Boundary terms in a cluster bound for the t–J–V model on a chain with triangles, four-rings and four sites per cell at n = 7/8

Spin-½ electrons move on an infinite one-dimensional lattice with sites A, B, C and D in each cell, and the operators c are projected so that no site is doubly occupied. Each cell's bonds, with the far end's cell offset in brackets, are of four types:
  α: A–B, B–D(1)
  β: A–C, C–D
  γ: B–D, B–A(1)
  δ: D–A(1)
Coordination numbers are 4 for A, B and D, and 2 for C.

  H = Σ_bonds [−t T_ij + V n_i n_j + J(S_i·S_j − (1/4) n_i n_j)],

with T_ij = Σ_σ (c†_iσ c_jσ + h.c.), n_i = n_i↑ + n_i↓ and S_i the spin at i. Here t = 1, V = 3 and J = 0.5. There are n = 7/8 electrons per site, or 7/2 per cell, and e is the ground-state energy per site.

Take the cluster A0 B0 D0 A1 B1 C1 D1, with sites numbered 1 to 7 in that order. Sites are named by position, so B1 is site B of cell 1. Which equalities between the means of equivalent operators raise its lower bound on e most, starting from equal weights?

Bounds are rounded outwards (lower ones down, upper ones up), and a tiny safety margin can shift even round values. Gaps and percentages come from the printed numbers.

Averaging a ground state over the lattice's symmetries keeps its energy and gives equivalent terms equal means. The equivalent sites are A ~ D. So if a cluster operator h has the same total coefficient, for each type of term, as one cell of H − μ Σ n_i, then 4e − 3.5μ = ⟨h⟩, which is at least the lowest level λ of h over all sectors of particle number and Sᶻ. Each bound has its own best μ, and a cluster's means refer to a mixture of the lowest states of h with the right density. The cluster has the bonds α 12 27 45, β 46 67, γ 23 24 57, δ 34. Equal weights give
  h = −(2/3)(T_12 + T_23 + T_24 + T_27 + T_45 + T_57) − (T_34 + T_46 + T_67) + (1/3)(S_1·S_2 + S_2·S_3 + S_2·S_4 + S_2·S_7 + S_4·S_5 + S_5·S_7) + (23/12)(n_1 n_2 + n_2 n_3 + n_2 n_4 + n_2 n_7 + n_4 n_5 + n_5 n_7) + 0.5(S_3·S_4 + S_4·S_6 + S_6·S_7) + 2.875(n_3 n_4 + n_4 n_6 + n_6 n_7) − μ[0.5(n_1 + n_2 + n_3 + n_4 + n_5 + n_7) + n_6],
and e ≥ 2.2913 at μ ≈ 19.39. The largest sector has 210 states. Some of the means that should agree are (uncertified)
  T_12 0.014, T_27 0.025, T_45 0.176;
  S_1·S_2 −0.341, S_2·S_7 −0.174, S_4·S_5 −0.004;
  n_1 n_2 0.912, n_2 n_7 0.911, n_4 n_5 0.142;
  T_46 0.116, T_67 −0.002;
  S_4·S_6 −0.006, S_6·S_7 −0.595;
  n_4 n_6 0.148, n_6 n_7 0.994;
  T_23 0.107, T_24 0.524, T_57 0.001;
  S_2·S_3 −0.505, S_2·S_4 −0.025, S_5·S_7 −0.358;
  n_2 n_3 0.868, n_2 n_4 0.064, n_5 n_7 0.989;
  n_1 0.999, n_3 0.955, n_4 0.152, n_7 0.998;
  n_2 0.913, n_5 0.991.

Upper bounds come from trial states. Uncorrelated sites, filled at random, have energy 7889/2048. A Fermi sea with one fixed spin direction on each site in a doubled cell (a net spin of 0.06 per site, densities that differ by up to 0.25 on equivalent sites) gives e ≤ 3.2501. Matrix-product states of bond dimension 16, 40 and 100 give e ≤ 3.0830, 3.0792 and 3.0781. A gap is the distance from a lower bound to 3.0781, relative to the energy 7889/2048 − 3.0781 ≈ 0.7740 gained over the uncorrelated sites.

If operators F and G are equivalent in the lattice, a multiple of F − G may be added to h, and the best one forces ⟨F⟩ = ⟨G⟩. We write S_ij = ½ c†_i σ c_j + h.c. (σ being the Pauli matrices). For the five types of operator whose means disagree most, among simple ones on up to three orbitals, imposing just the most violated relation gives
  n_5 n_7 − n_2 n_4, with mean 0.925: e ≥ 2.6341;
  n_5 n_6 n_7 − n_2 n_4 n_6, with mean 0.925: e ≥ 2.6341;
  n_1 − n_4, with mean 0.847: e ≥ 2.6873;
  n_6 n_7 − n_4 n_6, with mean 0.846: e ≥ 2.5466;
  n_2 n_5 n_7 − n_2 n_4 n_5, with mean 0.847: e ≥ 2.5466.
Each step below makes such trials and keeps the best, reoptimizing all coefficients. An arrow is a translation, and ~ another symmetry.
step | F | G | their sites | ⟨F⟩, ⟨G⟩ before | both after | lower bound | its rise as a share of the starting gap
1 | n_1 | n_4 | A0 → A1 | 0.999, 0.152 | 0.942 | 2.6873 | 50%
2 | n_5 | n_2 | B1 → B0 | 0.998, 0.254 | 0.834 | 2.9513 | 34%
3 | n_2 n_3 | n_5 n_7 | B0 D0 → B1 D1 | 0.807, 0.302 | 0.646 | 2.9882 | 4.7%
4 | n_2 S_4·S_6 | n_5 S_6·S_7 | B0 A1 C1 ~ B1 C1 D1 | −0.152, −0.448 | −0.339 | 2.9990 | 1.4%
5 | n_3 S_2·S_4 | n_4 S_2·S_3 | D0 B0 A1 ~ A1 B0 D0 | 0.020, −0.173 | −0.067 | 3.0023 | 0.4%
6 | n_3 T_12 | n_7 T_45 | D0 A0 B0 → D1 A1 B1 | 0.331, 0.244 | 0.298 | 3.0085 | 0.8%
7 | n_7 S_4·S_5 | n_3 S_1·S_2 | D1 A1 B1 → D0 A0 B0 | −0.087, −0.226 | −0.114 | 3.0119 | 0.4%
8 | S_4·S_5 | S_2·S_7 | A1 B1 ~ B0 D1 | −0.109, −0.221 | −0.160 | 3.0146 | 0.3%
9 | S_4·S_7 | S_1·S_3 | A1 D1 → A0 D0 | 0.145, 0.051 | 0.133 | 3.0178 | 0.4%
10 | S_2·S_45 | S_5·S_27 | B0 A1 B1 ~ B1 B0 D1 | −0.070, −0.148 | −0.106 | 3.0196 | 0.2%
11 | T_23 | T_57 | B0 D0 → B1 D1 | 0.328, 0.284 | 0.303 | 3.0210 | 0.2%
12 | S_1·S_4 | S_3·S_7 | A0 A1 ~ D0 D1 | 0.004, −0.050 | −0.016 | 3.0216 | 0.1%

Steps 4, 5, 6, 7, 9, 10 and 12 bring in operators that h did not contain. Rounded to three decimals, the final certificate, at μ = 13.497, adds to h
  4.762(n_1 − n_4) + 2.782(n_5 − n_2) + 1.073(n_2 n_3 − n_5 n_7) + 0.39(n_2 S_4·S_6 − n_5 S_6·S_7) + 0.251(n_3 S_2·S_4 − n_4 S_2·S_3) + 0.544(n_3 T_12 − n_7 T_45) + 0.302(n_7 S_4·S_5 − n_3 S_1·S_2) + 0.205(S_4·S_5 − S_2·S_7) + 0.207(S_4·S_7 − S_1·S_3) + 0.244(S_2·S_45 − S_5·S_27) + 0.249(T_23 − T_57) + 0.087(S_1·S_4 − S_3·S_7).
With 0, 1, 2, … electrons the lowest levels are about 0.00, −14.10, −24.21, −31.24, −34.16, −34.96, −35.153, −35.153. The proved minimum gives e ≥ [−35.1535 + 13.497 × 3.5]/4 = 3.0215. A separate certificate, not shown, has less rounded coefficients, and its own minimum over all particle numbers gives 3.0216.

Optimizing the weights of H's terms imposes 19 relations and gives 3.0218. Whole families add to that:
family | more relations | lower bound | share of that gap closed
+ n_k S_i·S_j | 28 | 3.0282 | 11%
+ S_k·S_ij | 28 | 3.0279 | 11%
+ S_i·S_j | 3 | 3.0231 | 2.3%
+ T_ij | 3 | 3.0220 | 0.4%
+ n_k T_ij | 28 | 3.0220 | 0.4%
+ the families on up to two orbitals together | 9 | 3.0237 | 3.4%
+ the families on up to three orbitals together | 101 | 3.0309 | 16%
The single families' largest mismatches at the optimized weights are n_3 S_1·S_4 −0.010 against n_4 S_3·S_7 −0.075; S_1·S_24 −0.036 against S_7·S_23 −0.077; S_1·S_4 −0.003 against S_3·S_7 −0.082; T_37 0.025 against T_14 −0.019; n_1 T_37 0.025 against n_7 T_14 −0.019.
The families n_i n_j and n_k n_i n_j, with eleven relations in all, gain next to nothing alone and have no row. The last row took 9 s from a warm start, and the twelve chosen relations reach 99% of its gain over their starting point.

The gap 0.0472 of the best bound splits among the terms of H by the difference of their uncertified means:
term | coefficient per site | mean in the bound | in the best trial state | part of the gap
T_ij on α bonds | −0.5 | 0.3006 | 0.2336 | 0.0335
S_i·S_j on α bonds | 0.25 | −0.1577 | −0.1294 | 0.0071
n_i n_j on α bonds | 1.4375 | 0.6424 | 0.6496 | 0.0104
T_ij on β bonds | −0.5 | 0.0071 | 0.0102 | −0.0016
S_i·S_j on β bonds | 0.25 | −0.4053 | −0.3963 | 0.0023
n_i n_j on β bonds | 1.4375 | 0.8576 | 0.8543 | −0.0047
T_ij on γ bonds | −0.5 | 0.2993 | 0.2955 | 0.0019
S_i·S_j on γ bonds | 0.25 | −0.1687 | −0.1869 | −0.0046
n_i n_j on γ bonds | 1.4375 | 0.6424 | 0.6466 | 0.0060
T_ij on δ bonds | −0.25 | 0.2281 | 0.2271 | 0.0003
S_i·S_j on δ bonds | 0.125 | −0.1646 | −0.1651 | −0.0001
n_i n_j on δ bonds | 23/32 | 0.7169 | 0.7122 | −0.0034
These approximate parts add up to 0.0471.

Result: 3.0309 ≤ e ≤ 3.0781, a gap of 6.1%. The lower bound comes from adding the families on up to three orbitals together, by a separate certificate that is not shown. The best mean-field energy found, 3.2501, is too high by 0.1720 to 0.2192.